Excited levels of a Song–Lin-type potential for bottom–charm mesons, bounded by tangent power laws

In the continuum in three dimensions, H = −0.4∇² + V(r), in GeV and GeV⁻¹, for a reduced mass of 1.25, with V(r) = −0.9/√r + 0.5√r. A level (n,ℓ) has n radial nodes and angular momentum ℓ. Bound (0,5), (1,4), (2,2), (3,1), (0,6), (2,3), (3,4), (2,8) and (0,12), with errors relative to each level's kinetic energy.

Bounds are rounded outwards (lower ones down, upper ones up). Errors and gaps come from the printed numbers.

Here V′ = 0.05(9/r + 5)/√r is positive, and V″ = −0.025(27 + 5r)/r^(5/2). If V is a convex function of h(r), each tangent c + a h lies below V and bounds every level from below, by min–max. Concavity gives upper bounds. Any contact radius t is valid. The tables round the best t, and give the tangent's a and c, the level in the potential a h, and the bound that results. Errors are measured from the middle of the node count's intervals, in the last table.

For h = −1/r, rV″ + 2V′ = 0.075(3/r + 5)/√r is positive, so V is convex in h. Then a = 0.05√t (9 + 5t) and c = 0.15(5t − 3)/√t. The Coulomb levels give E ≥ c − 0.625a²/N², with N = n + ℓ + 1. This is best where t³V′ = 0.05t^(3/2) (9 + 5t) equals 0.8N².
level | N | t | a | c | level of a h | lower | error
(0,5) | 6 | 6 | 4.7765 | 1.6534 | −0.3961 | 1.257 | 8.4%
(1,4) | 6 | 6 | 4.7765 | 1.6534 | −0.3961 | 1.257 | 24%
(2,2) | 5 | 5.1 | 3.8956 | 1.4945 | −0.3794 | 1.115 | 45%
(3,1) | 5 | 5.1 | 3.8956 | 1.4945 | −0.3794 | 1.115 | 61%
(0,6) | 7 | 6.9 | 5.713 | 1.7988 | −0.4163 | 1.382 | 7.3%
(2,3) | 6 | 6 | 4.7765 | 1.6534 | −0.3961 | 1.257 | 39%
(3,4) | 8 | 7.7 | 6.590 | 1.9190 | −0.4241 | 1.494 | 42%
(2,8) | 11 | 10.2 | 9.581 | 2.2544 | −0.4742 | 1.780 | 23%
(0,12) | 13 | 11.7 | 11.5443 | 2.4338 | −0.4929 | 1.940 | 4.3%

For h = r², rV″ − V′ = −0.375(3/r + 1)/√r is negative, so V is concave in h. Then a = 0.025(9 + 5t)/t^(5/2) and c = 0.375(t − 3)/√t. The oscillator gives E ≤ c + M√(0.4a), with M = 4n + 2ℓ + 3. This is best where t³V′ = 0.05t^(3/2) (9 + 5t) equals 0.2M².
level | M | t | a | c | level of a h | upper | error
(0,5) | 13 | 6.5 | 0.009632 | 0.5148 | 0.8069 | 1.322 | 7.7%
(1,4) | 15 | 7.3 | 0.0079003 | 0.59681 | 0.84322 | 1.441 | 20%
(2,2) | 15 | 7.3 | 0.0079003 | 0.59681 | 0.84322 | 1.441 | 33%
(3,1) | 17 | 8.1 | 0.006627 | 0.6720 | 0.8753 | 1.548 | 40%
(0,6) | 15 | 7.3 | 0.0079003 | 0.59681 | 0.84322 | 1.441 | 6.8%
(2,3) | 17 | 8.1 | 0.006627 | 0.6720 | 0.8753 | 1.548 | 29%
(3,4) | 23 | 10.6 | 0.004237 | 0.8754 | 0.9469 | 1.823 | 29%
(2,8) | 27 | 12.1 | 0.0034116 | 0.9810 | 0.9974 | 1.979 | 17%
(0,12) | 27 | 12.1 | 0.0034116 | 0.9810 | 0.9974 | 1.979 | 3.6%

For h = −1/√r, rV″ + 3V′/2 = 0.25/√r is positive, so V is convex in h. Then a = 0.9 + 0.5t and c = √t. By scaling, E ≥ c + 0.4ε(2.5a)^(4/3), where ε is a node-count bound for −∇² − 1/√r.
level | ε | t | a | c | level of a h | lower | error
(0,5) | −0.14131 | 6.1 | 3.9500 | 2.4698 | −1.1975 | 1.272 | 4.6%
(1,4) | −0.13769 | 6.3 | 4.0500 | 2.5100 | −1.2064 | 1.303 | 13%
(2,2) | −0.1492 | 5.7 | 3.7500 | 2.3875 | −1.1798 | 1.207 | 23%
(3,1) | −0.14402 | 6 | 3.9000 | 2.4495 | −1.1999 | 1.249 | 30%
(0,6) | −0.12774 | 7 | 4.4000 | 2.6458 | −1.2500 | 1.395 | 4.2%
(2,3) | −0.13399 | 6.6 | 4.2000 | 2.5690 | −1.2323 | 1.336 | 21%
(3,4) | −0.11022 | 8.5 | 5.1500 | 2.9155 | −1.3304 | 1.585 | 22%
(2,8) | −0.09224 | 10.6 | 6.2000 | 3.2558 | −1.4259 | 1.829 | 13%
(0,12) | −0.084965 | 11.8 | 6.8000 | 3.4351 | −1.4856 | 1.949 | 2.5%

For h = √r, rV″ + V′/2 = −0.45/r^(3/2) is negative, so V is concave in h. Then a = 0.9/t + 0.5 and c = −1.8/√t. By scaling, E ≤ c + 0.4ε(2.5a)^(4/5), where ε is a node-count bound for −∇² + √r.
level | ε | t | a | c | level of a h | upper | error
(0,5) | 3.4425 | 6.3 | 0.642857 | −0.71714 | 2.01269 | 1.2956 | 1.2%
(1,4) | 3.5728 | 6.8 | 0.63235 | −0.6903 | 2.0615 | 1.372 | 3.5%
(2,2) | 3.5025 | 6.5 | 0.63846 | −0.7060 | 2.0366 | 1.331 | 6.8%
(3,1) | 3.6474 | 7.1 | 0.62676 | −0.6755 | 2.0897 | 1.415 | 9.0%
(0,6) | 3.6516 | 7.1 | 0.626761 | −0.67553 | 2.09207 | 1.4166 | 0.93%
(2,3) | 3.7028 | 7.4 | 0.62162 | −0.6617 | 2.1075 | 1.446 | 5.2%
(3,4) | 4.1727 | 9.5 | 0.59474 | −0.5840 | 2.2924 | 1.709 | 4.5%
(2,8) | 4.5308 | 11.3 | 0.579646 | −0.535468 | 2.438469 | 1.9031 | 2.0%
(0,12) | 4.6426 | 11.9 | 0.575630 | −0.52179 | 2.48478 | 1.9630 | 0.33%

A validated node count gives the true levels. They are shown with the gap between the best bounds above, the uncertified kinetic energy and mean radius, and the local power 1 + rV″/V′ there:
level | E between | envelope gap | ⟨T⟩ | ⟨r⟩ | power
(0,5) | 1.29075 and 1.29076 | 5.8% | 0.404 | 6.34 | 0.28
(1,4) | 1.3575 and 1.3576 | 17% | 0.415 | 7.01 | 0.30
(2,2) | 1.3027 and 1.3028 | 30% | 0.413 | 6.81 | 0.29
(3,1) | 1.3768 and 1.3769 | 39% | 0.426 | 7.49 | 0.31
(0,6) | 1.41268 and 1.41269 | 5.2% | 0.419 | 7.21 | 0.30
(2,3) | 1.4239 and 1.4240 | 26% | 0.427 | 7.67 | 0.31
(3,4) | 1.6883 and 1.6884 | 27% | 0.463 | 9.94 | 0.35
(2,8) | 1.89335 and 1.89336 | 15% | 0.490 | 11.7 | 0.37
(0,12) | 1.96135 and 1.96136 | 2.8% | 0.497 | 12.0 | 0.37

Of the eight steps between these levels in order of energy, the envelopes prove (2,3) < (3,4), (3,4) < (2,8) and (2,8) < (0,12). Convexity in −1/r itself (Baumgartner–Grosse–Martin) puts (1,4) above (0,5), (2,3) above (1,4) and (3,1) above (2,2), in fact by 0.067, 0.066 and 0.074. Concavity in r² puts (2,2) below (1,4), (1,4) below (0,6) and (3,1) below (2,3), in fact by 0.055, 0.055 and 0.047.